Proving Temple's hypothesis for ¹A₁, ³B₂ and ¹B₂ in Li₂⁴⁺ beside a charge −1/2 (isosceles triangle with apex angle 120°, R = 0.6 bohr)

Two electrons move in the continuum around fixed point charges: Li(1) and Li(2) are each a distance R from X, at an angle of 120°, where R = 0.6. In atomic units Ĥ = h₁ + h₂ + 1/r₁₂, with h = −∇²/2 − 3/r_Li(1) + (1/2)/r_X − 3/r_Li(2). Energies omit the Coulomb energy among the centres, −2·(3/2)/0.6 + 9/1.039 ≈ 3.66. The point group is C2v, with Li(1) at (0, 0.52, −0.02), X at (0, 0, 0.28) and Li(2) at (0, −0.52, −0.02). In each of the sectors ¹A₁ (totally symmetric), ³B₂ (transforming like y) and ¹B₂, the levels are E₀ ≤ E₁ ≤ …, with each multiplet counted once. How much repulsion must a bound on E₁ keep for Temple's inequality to bound E₀?

Bounds are rounded outwards (lower ones and ρ down, upper ones up). Gaps and widths come from the printed numbers, and the gaps are rounded up.

For a normalized ψ of K symmetrized correlated Gaussians, λ = ⟨Ĥ⟩ is an upper bound and r = (Ĥ − λ)ψ is the residual. If λ < ρ ≤ E₁, then (Ĥ − E₀)(Ĥ − ρ) ≥ 0, which gives Temple's E₀ ≥ λ − ‖r‖²/(ρ − λ). Even with half its kinetic energy, h is certified to stay above −11.9. So with T the electrons' kinetic energy and any s > 0, Ĥ + c ≥ (T + s)/2 for c = 23.8 + s/2. Dividing the product by Ĥ + c discounts the residual's short wavelengths, and gives the weighted bound E₀ ≥ λ − μ(ρ + c)/(ρ − λ) for a certified μ ≥ 2⟨r|(T + s)⁻¹|r⟩. Both norms are rounded up far enough to cover the rounding of λ.

The states of h below −0.72 are counted by the eigenvalues above 1 of its Birman–Schwinger kernel. Expanding that in 1950 Sturmians, with a bound on the rest, shows that eigenvalue number 31 is at most 0.964, so there are only 30: 13×a₁ + 7×b₂ + 7×b₁ + 3×a₂. Gaussian orbitals |i⟩ approximate those, and 3×a₁ + 2×b₂ + a₂ + b₁ more, marked °, allow for correlation. Bounds on their residuals prove h ≥ Σ eᵢ|i⟩⟨i| − 0.72(1 − P), where P projects on all 37. These are the main ones used below, with their radius about the centre of |charge|, their mean inverse distance from each kind of centre (which shows where they sit) and their e:

orbital | √⟨r²⟩ | ⟨1/r_Li(1)⟩ | ⟨1/r_X⟩ | e
1a₁ | 0.689 | 2.02 | 1.70 | −7.179
1b₂ | 0.817 | 2.07 | 1.38 | −5.625
2a₁ | 1.32 | 0.91 | 1.00 | −2.908
3a₁ | 1.8 | 0.75 | 0.73 | −2.456
2b₂ | 2.1 | 0.69 | 0.59 | −1.971
3b₂ | 2.0 | 0.64 | 0.63 | −1.741
4b₂ | 4.1 | 0.36 | 0.33 | −1.045
14a₁° | 1.9 | 1.50 | 1.35 | −0.396
8b₂° | 1.9 | 1.82 | 1.09 | −0.277

Without repulsion a configuration has its bare energy, the sum of its e. A state with an electron outside P is only known to lie above −7.179 − 0.72 = −7.899, a ceiling on every bound from these orbitals. Bazley's projection restores part of the repulsion: by Cauchy–Schwarz, 1/r₁₂ is at least the operator that is (Q r₁₂ Q)⁻¹ on a set Q of configurations and 0 elsewhere, so that replacement lowers every level. A bound is set either by an eigenvalue of the matrix inside Q or by something left outside. Q starts from the lowest two configurations. Each later step adds the lowest one outside if that holds the bound down, and otherwise the one that gains most at that step. The first few give a certificate: with their bare energies D on a diagonal and a rounded matrix M ≥ Q r₁₂ Q, completing squares in D + M⁻¹ − x leaves as many negative ones as there are eigenvalues below x. That is done with the exact M⁻¹ and shown rounded, without terms under 0.0005, and rounding M and x can leave it a little below the table's row for the same configurations. The conclusions use each table's last row, and not these short certificates. Each table also shows how far below λ the two bounds on E₀ fall with that ρ, rounded up.

¹A₁ has 16·17/2 (a₁⊗a₁) + 9·10/2 (b₂⊗b₂) + 8·9/2 (b₁⊗b₁) + 4·5/2 (a₂⊗a₂) = 227 configurations. With K = 256 (41 s), λ = −12.9704355, ‖r‖² = 0.318, s = 5, c = 26.3 and μ = 2.72×10⁻⁶.

added to Q | its bare energy | ρ set by | ρ | ρ − λ | Temple gap | weighted gap
nothing |  | (1b₂)² | −11.250 | 1.7204355 | 0.185 | 0.0000238
(1a₁)² | −7.179 − 7.179 = −14.358 | (1b₂)² | −11.250 | 1.7204355 | 0.185 | 0.0000238
(1b₂)² | −5.625 − 5.625 = −11.250 | Q's matrix | −10.162 | 2.8084355 | 0.114 | 0.0000157
1b₂ 2b₂ | −5.625 − 1.971 = −7.596 | Q's matrix | −10.137 | 2.8334355 | 0.113 | 0.0000156
1b₂ 8b₂° | −5.625 − 0.277 = −5.902 | Q's matrix | −10.112 | 2.8584355 | 0.112 | 0.0000155
1b₂ 4b₂ | −5.625 − 1.045 = −6.670 | Q's matrix | −10.094 | 2.8764355 | 0.111 | 0.0000154
1a₁ 14a₁° | −7.179 − 0.396 = −7.575 | 1a₁ 2a₁ | −10.087 | 2.8834355 | 0.111 | 0.0000153
all 227 |  | Q's matrix | −9.984 | 2.9864355 | 0.107 | 0.0000149

Dropping the repulsion already gives ρ > λ. For the first three, with x = −10.139:

rows of M | rows of M⁻¹, to four decimals | diagonal of D + M⁻¹ − x
0.884  −0.266  −0.018 | 1.2307  0.3276  0.0451 | −2.9883
−0.266  1.030  −0.223 | 0.3276  1.0808  0.1169 | −0.0302
−0.018  −0.223  2.113 | 0.0451  0.1169  0.4860 | 3.0290

The quadratic form is about 3.029(v₃ + 0.015v₁ + 0.039v₂)² − 2.989(v₁ − 0.109v₂)² + 0.0008v₂². Outside Q nothing is below 1a₁ 2a₁ at −10.087, so E₁ ≥ −10.139, against the table's −10.137.

³B₂ has 16·9 (a₁⊗b₂) + 8·4 (b₁⊗a₂) = 176 configurations. With K = 256 (41 s), λ = −11.90092557, ‖r‖² = 0.397, s = 5, c = 26.3 and μ = 1.71×10⁻⁶.

added to Q | its bare energy | ρ set by | ρ | ρ − λ | Temple gap | weighted gap
nothing |  | 1a₁ 2b₂ | −9.150 | 2.75092557 | 0.145 | 0.00001067
1a₁ 1b₂ | −7.179 − 5.625 = −12.804 | 1a₁ 2b₂ | −9.150 | 2.75092557 | 0.145 | 0.00001067
1a₁ 2b₂ | −7.179 − 1.971 = −9.150 | 1a₁ 3b₂ | −8.920 | 2.98092557 | 0.134 | 0.00000997
1a₁ 3b₂ | −7.179 − 1.741 = −8.920 | Q's matrix | −8.671 | 3.22992557 | 0.123 | 0.00000934
1a₁ 4b₂ | −7.179 − 1.045 = −8.224 | Q's matrix | −8.660 | 3.24092557 | 0.123 | 0.00000931
1a₁ 8b₂° | −7.179 − 0.277 = −7.456 | Q's matrix | −8.644 | 3.25692557 | 0.122 | 0.00000928
1b₂ 3a₁ | −5.625 − 2.456 = −8.081 | Q's matrix | −8.640 | 3.26092557 | 0.122 | 0.00000927
all 176 |  | Q's matrix | −8.628 | 3.27292557 | 0.122 | 0.00000924

Dropping the repulsion already gives ρ > λ. For the first three, with x = −8.672:

rows of M | rows of M⁻¹, to four decimals | diagonal of D + M⁻¹ − x
1.231  −0.156  0.008 | 0.8200  0.0606  −0.0027 | −3.3120
−0.156  2.111  −0.020 | 0.0606  0.4782  0.0047 | 0.0002
0.008  −0.020  1.948 | −0.0027  0.0047  0.5134 | 0.2654

The quadratic form is about −3.312(v₁ − 0.018v₂ + 0.001v₃)² + 0.265(v₃ + 0.017v₂)² + 0.0013v₂². Outside Q nothing is below 1b₂ 2a₁ at −8.533, so E₁ ≥ −8.672, against the table's −8.671.

¹B₂ has 16·9 (a₁⊗b₂) + 8·4 (b₁⊗a₂) = 176 configurations. With K = 256 (41 s), λ = −10.9918174, ‖r‖² = 0.397, s = 5, c = 26.3 and μ = 4.52×10⁻⁶.

added to Q | its bare energy | ρ set by | ρ | ρ − λ | Temple gap | weighted gap
nothing |  | 1a₁ 2b₂ | −9.150 | 1.8418174 | 0.216 | 0.0000421
1a₁ 1b₂ | −7.179 − 5.625 = −12.804 | 1a₁ 2b₂ | −9.150 | 1.8418174 | 0.216 | 0.0000421
1a₁ 2b₂ | −7.179 − 1.971 = −9.150 | 1a₁ 3b₂ | −8.920 | 2.0718174 | 0.192 | 0.0000380
1a₁ 3b₂ | −7.179 − 1.741 = −8.920 | Q's matrix | −8.657 | 2.3348174 | 0.171 | 0.0000342
1a₁ 8b₂° | −7.179 − 0.277 = −7.456 | Q's matrix | −8.643 | 2.3488174 | 0.170 | 0.0000340
1a₁ 4b₂ | −7.179 − 1.045 = −8.224 | Q's matrix | −8.623 | 2.3688174 | 0.168 | 0.0000338
1b₂ 3a₁ | −5.625 − 2.456 = −8.081 | Q's matrix | −8.614 | 2.3778174 | 0.167 | 0.0000337
all 176 |  | Q's matrix | −8.596 | 2.3958174 | 0.166 | 0.0000335

Dropping the repulsion already gives ρ > λ. For the first three, with x = −8.658:

rows of M | rows of M⁻¹, to four decimals | diagonal of D + M⁻¹ − x
0.699  −0.181  0.011 | 1.4634  0.1260  −0.0069 | −2.6826
−0.181  2.101  −0.021 | 0.1260  0.4869  0.0046 | −0.0051
0.011  −0.021  1.939 | −0.0069  0.0046  0.5158 | 0.2538

The quadratic form is about −2.683(v₁ − 0.047v₂ + 0.003v₃)² + 0.254(v₃ + 0.017v₂)² + 0.0007v₂². Outside Q nothing is below 1b₂ 2a₁ at −8.533, so E₁ ≥ −8.658, against the table's −8.657.

Below, E₀ is enclosed by λ and the smallest gap. Separate Ritz calculations bound E₁ from above. The width of E₀'s enclosure is given relative to the ionization energy (the ion's ground energy, from a separate trial function, less this level's upper bound: −7.176 + 12.970 = 5.794 for ¹A₁, −7.176 + 11.900 = 4.724 for ³B₂, −7.176 + 10.991 = 3.815 for ¹B₂).

sector | leading configurations of E₀ → E₁ (uncertified) | E₀ | width | E₁ | E₁ − E₀
¹A₁ | (1a₁)² (97%) → (1b₂)² (93%) | [−12.9704504, −12.9704355] | 0.00026% | [−9.984, −9.865] | [2.986, 3.106]
³B₂ | 1a₁ 1b₂ (over 99%) → 1a₁ 2b₂ (96%) | [−11.90093481, −11.90092557] | 0.00020% | [−8.628, −8.609] | [3.272, 3.292]
¹B₂ | 1a₁ 1b₂ (97%) → 1a₁ 2b₂ (92%) | [−10.9918509, −10.9918174] | 0.00088% | [−8.596, −8.558] | [2.395, 2.434]

The second Ritz value of ψ's Gaussians, −8.557 in ³B₂ and −8.531 in ¹B₂, is above E₁ and would be a false ρ. The lowest triplet is ³B₂, as the same methods give ³B₁ ≥ −9.355, ³A₁ ≥ −9.324 and ³A₂ ≥ −8.381.